An acceptor in a spherical valence band without spin–orbit coupling under uniaxial strain

The Luttinger parameters are γ₁ = 1 and γ₂ = γ₃ = −0.1. With spin-1 matrices J, in effective atomic units, H = 0.3p² + 0.3(p·J)² + 0.25J_z² − 1/r. Enclose E, the lowest level with F_z = L_z + J_z = 0 and even parity, in the 3D continuum.

Bounds are rounded outwards (lower ones down, upper ones up). Gaps and percentages come from the printed numbers.

The bands' inverse masses are 1.2 and 0.6. At p = 0 the states J_z = 1, 0, −1 have energies 0.25, 0 and 0.25, so the lowest edge is E₀ = 0. The kinetic energy is ½p·Gp for a 9×9 matrix G, whose symmetric choice has eigenvalues 0, 0.9 (×5) and 1.5 (×3). The momenta commute, so 0.3iε_abc J_c can be added to G_ab for free, which makes them 0.6 (×6) and 1.8 (×3).

The kinetic energy is at least 0.3p², and the sector's lowest Coulomb level has n = 1, so E ≥ −1/(2·0.6·1²) ≥ −0.8334. From above, the trial function e^(−λr) with nℓ, m, spin = 1s, 0, 0 has ⟨H⟩ = 0.5λ² − λ, and λ = 1 gives E ≤ −0.5.

To prove E ≥ ε, show that H − ε has no negative eigenvalue. For a share t of the kinetic energy, write H − ε = [t(p² + λ²)/2 − 1/r] + W. The bracket is diagonal in the Sturmians, which are Coulomb functions with the common exponent λ and ⟨1/r⟩ = 1. Its entries are tλn − 1, with n = radial nodes + ℓ + 1, so only the first few are negative. W is a sum of squares ‖Xψ‖². Projecting each Xψ on a few Sturmians can only lower it, and leaves a finite matrix (Bazley–Fox).

Take t = 0.59, λ = 1.4 and ε = −0.5783, so that W = ½p·(G − 0.59)p + diag(0.2501, 0.0001, 0.2501). Drop the last term, which is positive. Let c₁ to c₁₀ be ψ's coefficients on (nℓ, m, spin) = (1s, 0, 0), (2s, 0, 0), (3s, 0, 0), (3d, 1, −1), (3d, 0, 0), (3d, −1, 1), (4s, 0, 0), (4d, 1, −1), (4d, 0, 0), (4d, −1, 1). The bracket is nonnegative on all others, and on these it gives
  −0.174c₁² + 0.652c₂² + 1.478c₃² + 1.478c₄² + 1.478c₅² + 1.478c₆² + 2.304c₇² + 2.304c₈² + 2.304c₉² + 2.304c₁₀².
Projected on n ≤ 3, the term in p·(G − t)p adds
  0.2583(c₁ + (√2/3)c₂ − (√3/3)c₃ − (20√2/41)c₄ + (40√6/123)c₅ − (20√2/41)c₆ − (1/3)c₇ − (20√3/123)c₈ + (40/123)c₉ − (20√3/123)c₁₀)²
  + 0.2870(c₂ − (√2/2)c₇ − (10√6/41)c₈ + (20√2/41)c₉ − (10√6/41)c₁₀)²
  + 0.3895(c₄ − 0.009111c₅ − 0.9627c₆ + (√6/6)c₈ − 0.003720c₉ − 0.3930c₁₀)²
  + 0.01247(c₅ − (10√3/31)c₆ + (√6/6)c₉ − (5√2/31)c₁₀)²
  + 0.02466(c₆ + (√6/6)c₁₀)²
  + 0.3246(c₈ − 0.009111c₉ − 0.9627c₁₀)²
  + 0.01039(c₉ − (10√3/31)c₁₀)²
  + 0.02055(c₁₀)².
The sum has the diagonal 0.0843, 0.996, 1.56, 1.99, 1.65, 1.99, 2.48, 2.82, 2.48, 2.82. Eliminating c₁₀ down to c₁ gives the pivots 2.82, 2.47, 2.78, 2.45, 1.97, 1.64, 1.93, 1.54, 0.918, 0.0091. With no negative pivots, E ≥ −0.5783.

Now every square is projected on n ≤ N + 1 and ℓ ≤ max ℓ + 1. The upper bound is Rayleigh–Ritz's on n ≤ N, with its own λ, and both are checked in interval arithmetic.
N | max ℓ | functions | λ | t | lower | upper | gap/binding | seconds, given λ
1 | 0 | 1 | 1.4 | 0.59 | −0.586 | −0.500 | 0.16 | 0.04
2 | 1 | 2 | 1.4 | 0.57 | −0.566 | −0.500 | 0.12 | 0.04
3 | 2 | 6 | 1.3 | 0.59 | −0.554 | −0.5404 | 0.025 | 0.05
5 | 4 | 17 | 1.3 | 0.59 | −0.5473 | −0.54328 | 0.0074 | 0.04
7 | 5 | 31 | 1.3 | 0.59 | −0.5455 | −0.54369 | 0.0033 | 0.07
10 | 6 | 64 | 1.3 | 0.59 | −0.54449 | −0.543801 | 0.0013 | 0.08
14 | 7 | 104 | 1.3 | 0.59 | −0.54411 | −0.543825 | 5.2e-4 | 0.1
20 | 8 | 200 | 1.3 | 0.59 | −0.54394 | −0.543830 | 2.0e-4 | 0.2
28 | 10 | 358 | 1.3 | 0.59 | −0.543872 | −0.543830 | 7.7e-5 | 0.3
40 | 13 | 634 | 1.3 | 0.59 | −0.543846 | −0.543831 | 2.8e-5 | 0.8
The binding energy obeys 0.543831 ≤ −E ≤ 0.543846, and relative gaps use its lower end. The earlier lower bounds fall short of the best upper one by 53% (heaviest mass) and 6.3% (the worked projection).

Keeping only the lowest angular momenta, at N = 20 and the same λ, with t searched afresh:
max ℓ | its weight in ψ at N = 40 (uncertified) | lower | upper
0 | 0.96179 | −0.5532 | −0.499
2 | 0.03818 | −0.54394 | −0.543801
4 | 2.4e-5 | −0.54394 | −0.543830
6 | 1.0e-8 | −0.54394 | −0.543830

The best Ritz function's moments (uncertified), with the first trial's in brackets, are ⟨1/r⟩ ≈ 1.10 (1.00), ⟨r⟩ ≈ 1.39 (1.50), ⟨p²⟩ ≈ 1.32 (1.00) and ⟨J_z²⟩ ≈ 0.0183 (0).

Other levels, bounded the same way:
sector | level | lower | upper | level − E ≥ | ≤
F_z = 1, even | 1 | −0.30519 | −0.30509 | 0.23864 | 0.23876
F_z = 1, odd | 1 | −0.12257 | −0.12256 | 0.42126 | 0.42129
F_z = 0, odd | 1 | −0.16476 | −0.16475 | 0.37907 | 0.37910

The sector's lowest level of H + gJ_z² is concave in g, and its slope is the mean ⟨J_z²⟩. So the chords between lower bounds at ±g and E ≤ −0.543831 enclose that mean.
g | lower at g | lower at −g | mean ≥ | ≤
0.07 | −0.542637 | −0.545209 | 0.0170 | 0.0197
0.007 | −0.543719 | −0.543975 | 0.0160 | 0.0206
0.0008 | −0.543831 | −0.543861 | 0.000 | 0.038